Free energy of the hard-core lattice gas on the diamond lattice

The infinite diamond lattice has sites A and B in each cell (x,y,z). The bonds are A–B, A–B(−1,0,0), A–B(0,−1,0), A–B(0,0,−1) and their translates, where a bare letter means cell 0. Each site holds n = 0 or 1 particles. The Boltzmann weight has a factor (1 − nᵢnⱼ) for each bond and (1/2)^nᵢ for each site. Z sums these weights on a box of N sites with free boundaries. Bound p = lim (ln Z)/N, which is −βf per site.

Bounds are rounded outwards (lower ones down, upper ones up), and the gaps between them come from the printed numbers.

Give the states 0, 1 independent probabilities (1, 0) on A; (2/3, 1/3) on B, which breaks no exclusion. By Gibbs–Bogoliubov, p is at least any state's entropy plus its mean log weight, here 0.3183 + (1/6) ln(1/2), so p ≥ 0.2027.

Order the sites by z, then y, then x, then letter, and write the weight as a product of one factor W per site, which depends on that site and on a few earlier ones, its shield. Summing over the last site turns its W into a number R(shield), and so on backwards, so each site multiplies Z by between min R and max R. Moving a positive factor from some sites in one W to their translates in another leaves p unchanged, and can make R more even. Each site is numbered 0, and its shield 1, 2, … is the first k of its list, but always includes those before the semicolon, with which it interacts.
A: B(−1,0,0), B(0,−1,0), B(0,0,−1); B(1,−1,0), B(0,1,−1), B(1,0,−1), B(1,1,−1), B(2,−1,0), B(0,2,−1), B(−1,2,−1), B(−1,1,−1)
B: A; B(1,−1,0), B(0,1,−1), B(1,0,−1), B(−1,0,0), B(1,1,−1), B(2,−1,0), B(0,2,−1), B(0,−1,0), B(−1,2,−1), B(−1,1,−1)
States that break an exclusion within the shield cannot occur, and are left out.

With nothing moved, only the sites that interact with site 0 matter.
A: W = (1 − n₀n₁)(1 − n₀n₂)(1 − n₀n₃) · (1/2)^n₀, so R(000) = 1 + 1/2 = 3/2, and otherwise R = 1.
B: W = (1 − n₀n₁) · (1/2)^n₀, so R(0) = 1 + 1/2 = 3/2, R(1) = 1.
Hence 1 × 1 ≤ e^(2p) ≤ 3/2 × 3/2, and 0.000 ≤ p ≤ 0.406.

At k = 1, move factors from 1 of A to 0 of B; 2 of A to 0 of B; 3 of A to 0 of B and 1 of B to 0 of A.
A: W = (1 − n₀n₁)(1 − n₀n₂)(1 − n₀n₃) · (1/2)^n₀ · (10/9)^(n₁ + n₂ + n₃) · (8/11)^n₀, so R(000) = 1 + 4/11 = 15/11, R(001) = R(010) = R(100) = 10/9, R(011) = R(101) = R(110) = 100/81, R(111) = 1000/729.
B: W = (1 − n₀n₁) · (1/2)^n₀ · (9/10)^(3n₀) · (11/8)^n₁, so R(0) = 1 + 0.365 = 1.365, R(1) = 1.375.
Hence, rounding outwards, 10/9 × 1.364 ≤ e^(2p) ≤ 1000/729 × 1.375, and 0.207 ≤ p ≤ 0.318.

Next, arbitrary moved factors are optimized for each side separately, the lower one by a local search. The upper bound is then the Markov entropy decomposition, which replaces the entropy per site by that of a site given its shield. Gaps are relative to Δ ≈ 0.268, the midpoint of the best bounds.
k | shield states | p ≥ | p ≤ | gap/Δ | time
1 | 10 | 0.257 | 0.312 | 21% | 0.2 s
2 | 12 | 0.257 | 0.289 | 12% | 0.2 s
3 | 16 | 0.257 | 0.289 | 12% | 0.2 s
4 | 32 | 0.2625 | 0.2716 | 3.4% | 0.3 s
5 | 56 | 0.2634 | 0.2716 | 3.1% | 0.3 s
7 | 224 | 0.2670 | 0.2715 | 1.7% | 0.5 s
9 | 832 | 0.2674 | 0.2702 | 1.0% | 2 s
11 | 3,328 | 0.2677 | 0.2692 | 0.56% | 21 s

Adding B(1,−1,0) for A and B(1,0,−1) for B at k = 4 divides the gap by 3.5, while adding B(0,1,−1) for B at k = 3 doesn't change it to the digits shown. The Bethe approximation, 0.2679, is not excluded by the bounds. At k = 7, the upper bound is 0.406 with nothing moved, 0.3120 with one-site factors, 0.2748 with pairs and 0.2715 with triples, as with all factors.

The local distribution that attains the k = 11 upper bound has, uncertified, ⟨nᵢ⟩ = 0.171, against 0.167 in the product state. With the weight (1/2)^(nᵢ) changed to w^(nᵢ), w = 5/11 gives p ≤ 0.2532 and w = 11/20 gives p ≤ 0.2858. As p is convex in ln w, with slope ⟨nᵢ⟩, chords to p ≥ 0.2677 prove 0.152 ≤ ⟨nᵢ⟩ ≤ 0.190, averaged over sites. For the entropy s = p − ⟨nᵢ⟩ ln(1/2) that means 0.373 ≤ s ≤ 0.401, out of ln 2 = 0.693.